Moment hierarchy for the spin-1/2 Heisenberg model on the triangle-decorated kagome lattice, J = (1, 1)

Spins 1/2 sit on the infinite kagome lattice with an extra site joined to both ends of every bond. Its 2D cell has nine sites (A1 to A3, B1 to B6), and A2(0,1) is A2 shifted by (0,1) cells. Each cell's 18 bonds form two symmetry classes:
class 1, J₁ = 1: A1–A2, A1–A2(0,1), A1–A3, A1–A3(−1,1), A2–A3, A2–A3(−1,0) (original bonds, making a connected net)
class 2, J₂ = 1: A1–B1, A1–B3, A1–B4(−1,1), A1–B5, A2–B1(0,−1), A2–B2, A2–B3, A2–B6(−1,0), A3–B2, A3–B4, A3–B5, A3–B6 (making a connected net)
H = Σ J Sᵢ·Sⱼ counts each bond once, with ħ = 1. Bound the ground-state energy per site, e.

Bounds and proved ranges are rounded outwards (lower ends down, upper ends up), and a tiny safety margin can shift even round values. Gaps and percentages come from the printed numbers.

Let c₁, c₂ be the means of ⟨S·S⟩ over each class. Then e = (2/3)c₁ + (4/3)c₂. Adding angular momenta shows c₁ + 2c₂ ≥ −3/4 on a triangle (A1, A2, B3). Multiplying by 2/3 gives e ≥ −0.5000.

Any state bounds e from above. These repeat a unit along the given cell vectors, perhaps with commuting or disjoint gates on top, so that interval arithmetic can evaluate them on the infinite lattice.
optimized unit | repeated by | e ≤
nine unentangled spins | (1,0) (0,1) | −0.25 + 10⁻⁶
nine spins with 18 commuting gates exp(−iθSᶻSᶻ), one a bond, in local axes | (1,0) (0,1) | −0.3505
one 14-site and one 13-site cluster | (1,0) (1,−3) | −0.3816
one 14-site and one 13-site cluster joined by three 4-site and one 3-site gate | (1,0) (1,−3) | −0.3966

The matrix ⟨P†Q⟩ over any list of operators is positive semidefinite in every state. A ground state averaged over symmetries keeps its energy, so entries can be equated under translations and 12 point operations, and many vanish or coincide by spin symmetries and time reversal. Optimizing over the remaining entries, or moments, is a semidefinite program, whose dual certificate is verified in interval arithmetic. Lists are centred on A1 and B1, with 1 included, and reach is the sum of an operator's sites' distances from the centre, in bonds. For example, with A1, A2, B1 as sites 0 to 2, the matrix's real part, summed over components, includes
P \ Q | S₀ | S₁ | S₂ | iS₀×S₁ | iS₀×S₂
S₀ | 3/4 | c₁ | c₂ | −c₁ | −c₂
S₁ | c₁ | 3/4 | ⟨S₁·S₂⟩ | c₁ | 0
S₂ | c₂ | ⟨S₁·S₂⟩ | 3/4 | 0 | c₂
iS₀×S₁ | −c₁ | c₁ | 0 | 3/8 − (1/2)c₁ | (1/2)⟨S₁·S₂⟩
iS₀×S₂ | −c₂ | 0 | c₂ | (1/2)⟨S₁·S₂⟩ | 3/8 − (1/2)c₂

rung | operators added (how many at each centre) | moments | e ≥ | relative gap to −0.3966 | uncertified c₁, c₂ | seconds
1 | Sᵢ to reach 1 (9+3) | 10 | −0.7501 | 89% | −0.37, −0.38 | <0.1
2 | Sᵢ to reach 3 (61+36) | 100 | −0.7501 | 89% | −0.37, −0.38 | <0.1
3 | Sᵢ·Sⱼ on bonds to reach 3 (34+15) | 172 | −0.5001 | 26% | −0.10, −0.32 | <0.1
4 | Sᵢ×Sⱼ on bonds to reach 3 (34+15) | 315 | −0.4664 | 18% | −0.05, −0.33 | 0.2
5 | rank-2 SᵢSⱼ on bonds to reach 3 (34+15) | 315 | −0.4664 | 18% | −0.05, −0.33 | 0.2
6 | products of spins two steps apart to reach 2 (120+33) | 881 | −0.4406 | 11% | −0.06, −0.30 | 0.8
7 | three-spin products to reach 2 (112+4) | 1392 | −0.4244 | 7.0% | −0.04, −0.30 | 2
8 | Sᵢ·Sⱼ on bonds to reach 7 (172+111); products of spins two steps apart to reach 3 (228+63); three-spin products to reach 3 (208+52) | 4367 | −0.4193 | 5.7% | −0.03, −0.30 | 40
Rank 2 is the symmetric traceless part of the tensor product, and pairs two steps apart get all three products. Three-spin products live on connected triples, as Sᵢ(Sⱼ·Sₖ) and Sᵢ·(Sⱼ×Sₖ). The levels of an eight-arm star require 4c₁ + 4c₂ ≥ −2.5, but rungs 1 and 2 have −3.00 and −3.00. Rung 3 has −1.68.

Starting from rung 7's −0.4244, each group of operators is either dropped or extended by one shell, and the extensions' gains were used to choose rung 8:
operators | e ≥ if dropped | next reach (how many) | moments | e ≥ if extended
Sᵢ | −0.4275 | 4 (109+75) | 2372 | −0.4244
Sᵢ·Sⱼ on bonds | −0.4248 | 4 (46+23) | 1509 | −0.4240
Sᵢ×Sⱼ on bonds | −0.4275 | 4 (46+23) | 1626 | −0.4243
rank-2 SᵢSⱼ on bonds | −0.4244 | 4 (46+23) | 1743 | −0.4244
products of spins two steps apart | −0.4282 | 3 (228+63) | 2495 | −0.4209
three-spin products | −0.4406 | 3 (208+52) | 1927 | −0.4231
Dropping three-spin products costs most, 0.0162 or 58% of that rung's gap. Of the extensions that were run, that of products of spins two steps apart gains most, 0.0035 or 13% of that rung's gap. Adding Sᵢ·Sⱼ on bonds gained 0.25 at first, but only 0.0004 of that is lost by dropping them now.

Rung 8 raises the −0.5000 worked out above to −0.4193, with a separate certificate that isn't printed. So −0.4193 ≤ e ≤ −0.3966, which is 0.1466 to 0.1693 below the unentangled state's −0.25. Minimizing and maximizing a mean under rung 7 and e ≤ −0.3966 bounds it too.
symmetry-averaged mean | rung 8, uncertified | best trial state | proved range
c₁ | −0.029 | 0.048 | −0.192 to 0.117
c₂ | −0.300 | −0.321 | −0.356 to −0.201
S·S on A1–B2 (2 steps) | 0.011 | not run | −0.180 to 0.242
S·S on A1–B6 (2 steps) | −0.008 | not run | −0.193 to 0.222
S·S on A1–B1(−1,0) (3 steps) | −0.059 | not run | ≥ −0.282
S·S on A1–B4(−1,0) (3 steps) | −0.053 | not run | ≥ −0.283
S·S on A1–B1(1,0) (4 steps) | −0.019 | not run | not run

At other values of the spin S, rung 7 and a state with commuting gates, its repeating unit and angles chosen afresh for each row, give these bounds, beside the rung's uncertified means, all divided by S²:
S | e/S² ≥ | e/S² ≤ | relative gap | c₁ | c₂ | S·S on A1–B2
1 | −1.3694 | −1.1882 | 15% | −0.30 | −0.88 | 0.39
3/2 | −1.2418 | −1.1247 | 10% | −0.34 | −0.76 | 0.50
2 | −1.1783 | −1.0932 | 7.8% | −0.37 | −0.70 | 0.57
5/2 | −1.1405 | −1.0744 | 6.2% | −0.39 | −0.66 | 0.62
3 | −1.1156 | −1.0619 | 5.1% | −0.40 | −0.64 | 0.67